Boundary terms in a cluster bound for the infinite-U Hubbard model on a two-dimensional net with triangles, 12-rings and four sites per cell at n = 1/2

Spin-½ electrons move on an infinite two-dimensional lattice with sites A, B, C and D in each cell, and the operators c are projected so that no site is doubly occupied. Each cell's bonds, with the far end's cell offset in brackets, are of five types:
  α: A–B, A–D
  β: A–C
  γ: B–D
  δ: D–B(1,0)
  ζ: C–C(1,1)
Each site has three bonds.

  H = −Σ_bonds t T_ij,

with T_ij = Σ_σ (c†_iσ c_jσ + h.c.) and n_i = n_i↑ + n_i↓. Here t = −1. There are n = 1/2 electrons per site, or 2 per cell, and e is the ground-state energy per site.

Take the cluster A00 B00 C00 D00 B10 A11 C11, with sites numbered 1 to 7 in that order. Sites are named by position, so B10 is site B of cell (1,0). Which equalities between the means of equivalent operators raise its lower bound on e most, starting from equal weights?

Bounds are rounded outwards (lower ones down, upper ones up). Gaps and percentages come from the printed numbers.

Averaging a ground state over the lattice's symmetries keeps its energy and gives equivalent terms equal means. The equivalent sites are B ~ D. So if a cluster operator h has the same total coefficient, for each type of term, as one cell of H − μ Σ n_i, then 4e − 2μ = ⟨h⟩, which is at least the lowest level λ of h over all sectors of particle number and Sᶻ. Each bound has its own best μ, and a cluster's means refer to a mixture of the lowest states of h with the right density. The cluster has the bonds α 12 14, β 13 67, γ 24, δ 45, ζ 37. Equal weights give
  h = (T_12 + T_14 + T_24 + T_37 + T_45) + 0.5(T_13 + T_67) − μ[0.5(n_1 + n_3 + n_6 + n_7) + (2/3)(n_2 + n_4 + n_5)],
and e ≥ −0.9178 at μ ≈ 0.00. The largest sector has 210 states. Some of the means that should agree are (uncertified)
  T_12 −0.777, T_14 −0.435;
  T_13 −0.281, T_67 −0.488;
  n_1 0.581, n_6 0.502;
  n_2 0.597, n_4 0.558, n_5 0.282.

Upper bounds come from trial states. Uncorrelated sites, filled at random, have energy 0. A Fermi sea with one fixed spin direction on each site (a net spin of 0.25 per site) gives e ≤ −0.7489. Separate strips holding 11/12 of the bonds, in matrix-product states of bond dimension 50, give e ≤ −0.7175. A gap is the distance from a lower bound to −0.7489, relative to the energy 0.7489 gained over the uncorrelated sites.

If operators F and G are equivalent in the lattice, a multiple of F − G may be added to h, and the best one forces ⟨F⟩ = ⟨G⟩. We write S_i for the spin at i and S_ij = ½ c†_i σ c_j + h.c. (σ being the Pauli matrices). For the five types of operator whose means disagree most, among simple ones on up to three orbitals, imposing just the most violated relation gives
  T_14 − T_12, with mean 0.342: e ≥ −0.8974;
  n_2 − n_5, with mean 0.315: e ≥ −0.8975;
  T_13 − T_67, with mean 0.207: e ≥ −0.9123;
  n_3 T_14 − n_3 T_12, with mean 0.176: e ≥ −0.9052;
  n_6 T_14 − n_6 T_12, with mean 0.176: e ≥ −0.9062.
Each step below makes such trials and keeps the best, reoptimizing all coefficients. An arrow is a translation, and ~ another symmetry.
step | F | G | their sites | ⟨F⟩, ⟨G⟩ before | both after | lower bound | its rise as a share of the starting gap
1 | T_14 | T_12 | A00 D00 ~ A00 B00 | −0.435, −0.777 | −0.618 | −0.8974 | 12%
2 | n_2 | n_5 | B00 → B10 | 0.680, 0.247 | 0.532 | −0.8785 | 11%
3 | n_6 T_13 | n_1 T_67 | A11 A00 C00 ~ A00 A11 C11 | −0.139, −0.351 | −0.248 | −0.8694 | 5.4%
4 | n_6 T_27 | n_6 T_47 | A11 B00 C11 ~ A11 D00 C11 | 0.148, 0.029 | −0.039 | −0.8691 | 0.2%
5 | S_1·S_37 | S_6·S_37 | A00 C00 C11 ~ A11 C00 C11 | 0.235, 0.005 | 0.246 | −0.8691 | 0%
6 | n_4 | n_5 | D00 ~ B10 | 0.514, 0.405 | 0.477 | −0.8662 | 1.7%
7 | n_6 T_37 | n_1 T_37 | A11 C00 C11 ~ A00 C00 C11 | −0.378, −0.543 | −0.488 | −0.8634 | 1.7%
8 | T_13 | T_67 | A00 C00 → A11 C11 | −0.441, −0.500 | −0.440 | −0.8611 | 1.4%
9 | n_3 T_67 | n_7 T_13 | C00 A11 C11 ~ C11 A00 C00 | −0.212, −0.265 | −0.238 | −0.8593 | 1.1%

At step 6 the largest mismatch, 0.139 between T_46 and T_26, would have gained 0.0001, against 0.0029 for the one kept. Steps 3, 4, 5, 7 and 9 bring in operators that h did not contain. Rounded to three decimals, which removes step 5, the final certificate, at μ = −0.221, adds to h
  0.41(T_14 − T_12) + 0.224(n_2 − n_5) − 0.061(n_6 T_13 − n_1 T_67) + 0.016(n_6 T_27 − n_6 T_47) + 0.309(n_4 − n_5) + 0.142(n_6 T_37 − n_1 T_37) + 0.462(T_13 − T_67) + 0.258(n_3 T_67 − n_7 T_13).
With 0, 1, 2, … electrons the lowest levels are about 0.00, −1.83, −2.89, −2.995, −2.995, −2.950, −1.70, 0.88. The proved minimum gives e ≥ [−2.9953 − 0.221 × 2]/4 ≥ −0.8594. A separate certificate, not shown, has less rounded coefficients, and its own minimum over all particle numbers gives −0.8593.

Optimizing the weights of H's terms imposes 6 relations and gives −0.8628. Whole families add to that:
family | more relations | lower bound | share of that gap closed
+ n_k T_ij | 28 | −0.8575 | 4.7%
+ S_k·S_ij | 28 | −0.8578 | 4.4%
+ n_k n_i n_j | 8 | −0.8599 | 2.5%
+ T_ij | 4 | −0.8616 | 1.1%
+ n_k S_i·S_j | 28 | −0.8621 | 0.6%
+ n_i n_j | 6 | −0.8624 | 0.4%
+ S_i·S_j | 6 | −0.8627 | 0.1%
+ the families on up to two orbitals together | 16 | −0.8607 | 1.8%
+ the families on up to three orbitals together | 108 | −0.8563 | 5.7%
The single families' largest mismatches at the optimized weights are n_1 T_36 0.146 against n_6 T_17 0.015; S_6·S_17 −0.026 against S_1·S_36 −0.067; n_3 n_6 n_7 0.023 against n_1 n_3 n_7 0.009; T_26 0.163 against T_46 −0.012; n_6 S_1·S_7 0.033 against n_1 S_3·S_6 −0.014; n_4 n_7 0.224 against n_2 n_7 0.212; S_1·S_3 −0.009 against S_6·S_7 −0.032.
The last row took 20 s from a warm start, and the nine chosen relations reach 95% of its gain over their starting point.

The gap 0.1074 of the best bound splits among the terms of H by the difference of their uncertified means:
term | coefficient per site | mean in the bound | in the best trial state | part of the gap
T_ij on α bonds | 0.5 | −0.5481 | −0.4655 | 0.041
T_ij on β bonds | 0.25 | −0.4142 | −0.5735 | −0.040
T_ij on γ bonds | 0.25 | −0.3142 | −0.4276 | −0.028
T_ij on δ bonds | 0.25 | −0.7336 | −0.5946 | 0.035
T_ij on ζ bonds | 0.25 | −0.8670 | −0.4691 | 0.099

Result: −0.8563 ≤ e ≤ −0.7489, a gap of 14%. The lower bound comes from adding the families on up to three orbitals together, by a separate certificate that is not shown.